Anisotropic Rabi model with a Kerr term: which of two sectors lies lower

A doublet (σz = ±1, σ₊ = σ₋† = |↑⟩⟨↓|) couples to an untruncated oscillator a. In units of a's quantum,
H = a†a + 0.1σz + 0.5a†²a² + 1.5(aσ₊ + a†σ₋) + 0.8(a†σ₊ + aσ₋).
E₁ is the lowest energy among the states that H connects to |0,↓⟩ (no quanta), and E₂ the same for |0,↑⟩. Enclose E₂ − E₁.

Bounds, which may include a small safety margin, are rounded outwards (lower ones down, upper ones up), and pivots are rounded down. Gaps come from the printed numbers.

First sector. aσ₊ annihilates |0,↓⟩, and a†σ₊ and a†σ₋ alternately generate |0,↓⟩, |1,↑⟩, |2,↓⟩, |3,↑⟩, |4,↓⟩, …. In this chain d(n) = ⟨n|H|n⟩ and β(n) = ⟨n−1|H|n⟩², counting sites from 0.
|2j,↓⟩: d(2j) = 2j − 0.1 + 0.5(2j)(2j−1) = 2j² + j − 0.1, β(2j) = 2.25(2j).
|2j+1,↑⟩: d(2j+1) = (2j+1) + 0.1 + 0.5(2j+1)(2j) = 2j² + 3j + 1.1, β(2j+1) = 0.64(2j+1).
Thus d = −0.1, 1.1, 2.9, 6.1, 9.9, 15.1, 20.9, 28.1, … and β = 0, 0.64, 4.5, 1.92, 9, 3.2, 13.5, 4.48, ….

Second sector. aσ₋ annihilates |0,↑⟩, and a†σ₋ and a†σ₊ alternately generate |0,↑⟩, |1,↓⟩, |2,↑⟩, |3,↓⟩, |4,↑⟩, ….
|2j,↑⟩: d(2j) = 2j + 0.1 + 0.5(2j)(2j−1) = 2j² + j + 0.1, β(2j) = 0.64(2j).
|2j+1,↓⟩: d(2j+1) = (2j+1) − 0.1 + 0.5(2j+1)(2j) = 2j² + 3j + 0.9, β(2j+1) = 2.25(2j+1).
Thus d = 0.1, 0.9, 3.1, 5.9, 10.1, 14.9, 21.1, 27.9, … and β = 0, 2.25, 1.28, 6.75, 2.56, 11.25, 3.84, 15.75, ….

In the second sector, ψ = (10, −9, 3, −1) has Σψ² = 191 and Σdψ² = 10 + 72.9 + 27.9 + 5.9 = 116.7, and the links subtract 2(90√2.25 + 27√1.28 + 3√6.75) ≥ 346.68, so ⟨H⟩ ≤ (116.7 − 346.68)/191 ≤ −1.204. For any weight q > 0, a link can lower the energy by at most qψ(n)² + (β/q)ψ(n−1)², by a completed square. So H ≥ diag R, with R(n) = d(n) − q(n) − β(n+1)/q(n+1) and q(0) = 0. In the first sector, q(2j) = 2.5(2j) and q(2j+1) = 2(2j+1) give
R(2j) = 2j² + j − 0.1 − 2.5(2j) − 0.32 = 2j² − 4j − 0.42,
R(2j+1) = 2j² + 3j + 1.1 − 2(2j+1) − 0.9 = 2j² − j − 1.8.
Beyond site 4, R(n) ≥ R(5) = 4.2 ≥ x = −0.94, so there the pivots of H − x, eliminated inwards by p(n) = d(n) − x − β(n+1)/p(n+1), are at least q(n). From q(5) = 10, rounding down:
p(4): 10.84 − 3.2/10 → 10.52
p(3): 7.04 − 9/10.52 → 6.184
p(2): 3.84 − 1.92/6.184 → 3.529
p(1): 2.04 − 4.5/3.529 → 0.764
p(0): 0.84 − 0.64/0.764 → 0.002
All are positive, so E₁ ≥ −0.94 > −1.204 ≥ E₂.

Conversely, for E₁, ψ = (19, −20, 12, −3, 1) has Σψ² = 915 and Σdψ² = −36.1 + 440 + 417.6 + 54.9 + 9.9 = 886.3, and the links subtract 2(380√0.64 + 240√4.5 + 36√1.92 + 3√9) ≥ 1743.99, so ⟨H⟩ ≤ (886.3 − 1743.99)/915 ≤ −0.937. For E₂, q(2j) = 2(2j) and q(2j+1) = 2(2j+1) give
R(2j) = 2j² + j + 0.1 − 2(2j) − 1.125 = 2j² − 3j − 1.025,
R(2j+1) = 2j² + 3j + 0.9 − 2(2j+1) − 0.32 = 2j² − j − 1.42.
Beyond site 3, R(n) ≥ R(4) = 0.975 ≥ x = −1.209, and from q(4) = 8:
p(3): 7.109 − 2.56/8 → 6.789
p(2): 4.309 − 6.75/6.789 → 3.314
p(1): 2.109 − 1.28/3.314 → 1.722
p(0): 1.309 − 2.25/1.722 → 0.002
Hence 0.264 ≤ E₁ − E₂ ≤ −0.937 + 1.209 = 0.272.

With more digits, and the two gaps' sum relative to the splitting of about 0.268:
last site kept | E₁ | E₂ | both gaps/splitting | decided | time
1 | [−2.42, −0.49] | [−2.03, −1.05] | 11 | no | 5 ms
2 | [−0.941, −0.893] | [−1.214, −1.170] | 0.34 | yes | 6 ms
3 | [−0.9390, −0.9327] | [−1.2074, −1.2052] | 0.032 | yes | 7 ms
4 | [−0.93863, −0.93842] | [−1.20691, −1.20673] | 0.0015 | yes | 8 ms
5 | [−0.9385578, −0.9385502] | [−1.2068370, −1.2068348] | 3.7e-5 | yes | 6 ms
So −0.2682868 ≤ E₂ − E₁ ≤ −0.2682770 from the last row, against 0.2 without the coupling. The last row's upper states have ⟨a†a⟩ ≈ 0.778 and ⟨σz⟩ ≈ −0.111, against ⟨a†a⟩ ≈ 0.524 and ⟨σz⟩ ≈ 0.170 (uncertified).

With the couplings scaled by λ:
λ | E₂ − E₁
0.25 | [0.0831, 0.0832]
0.5 | [−0.117, −0.116]
0.75 | [−0.246, −0.245]
1 | [−0.269, −0.268]
1.25 | [−0.226, −0.225]
1.5 | [−0.161, −0.160]
2 | [−0.0394, −0.0393]
Both levels are continuous in λ, so they cross between λ = 0.25 and 0.5.